The Neumann gap of a hexomino

· A B C
D E F ·

With ∂ψ/∂n = 0 on the boundary of these 6 unit squares, the continuum −∇² has λ₁ = 0. Bound λ₂. How good are the upper bounds from its area and moments?

Bounds are rounded outwards (lower ones down, upper ones up). Widths and ratios come from the printed bounds.

Let m be the mean of ψ on a square. Over adjacent pairs, Σ(m − m′)² ≤ ∫|∇ψ|², and the variance within the squares is at most ∫|∇ψ|²/π². Adding the variances between and within them gives 1/λ₂ ≤ 1/a + 1/π², where a is the gap of the squares' graph Laplacian.

Dropping EF leaves a tree. Join every pair of squares by its path. By Cauchy–Schwarz, 6/a is at most the largest total length of the paths through one link.

link | smaller side | sizes | each side's summed distances to it | total length
AB | ADE | 3, 3 | 3, 2 | 3×3 + 3×3 + 3×2 = 24
AE | DE | 2, 4 | 1, 5 | 2×4 + 4×1 + 2×5 = 22
DE | D | 1, 5 | 0, 9 | 5 + 9 = 14
BC | C | 1, 5 | 0, 7 | 5 + 7 = 12
BF | F | 1, 5 | 0, 7 | 5 + 7 = 12

So a ≥ 1/4 and λ₂ ≥ 0.243. The full Laplacian has the diagonal (2, 3, 1, 1, 3, 2). With 0.585 taken off it, the pivots are 1.42, 1.71, −0.170, 0.415, 0.011, 2.84. Only C's is negative, so a > 0.585 and λ₂ ≥ 0.552. From above, try a bilinear ψ with these corner values:

  ·  −4   2  16  22
−23 −12   0  12  23
−22 −16  −2   4   ·

Summed from A to F, ∫|∇ψ|² = (672 + 1072 + 472 + 472 + 1072 + 672)/6 = 2216/3, ∫ψ² = (768 + 2560 + 12220 + 12220 + 2560 + 768)/36 = 7774/9 and ∫ψ = 0. Without its mean, ψ gives λ₂ ≤ 0.856. On triangles of diameter h, Crouzeix–Raviart elements with Liu's correction, and conforming linear ones, give these lower and upper bounds:

h | edges | lower | upper | width/upper | time
1 | 42 | 0.662 | 0.846 | 22% | 9 ms
1/2 | 156 | 0.709 | 0.775 | 8.5% | 20 ms
1/4 | 600 | 0.727 | 0.752 | 3.3% | 30 ms
1/8 | 2352 | 0.7340 | 0.7431 | 1.2% | 0.1 s (also bounding λ₃ to λ₆)

From the picture's lower left corner, the centroid is (2, 1), the variances of x and y are 1 and 1/3, and their covariance is 1/4. So 3x + y, less its mean, gives λ₂ ≤ 0.924, which is 1.2 times the table's 0.7431. The disc of equal area (Szegő–Weinberger) gives 1.8412²π/6 ≤ 1.78, or 2.4 times.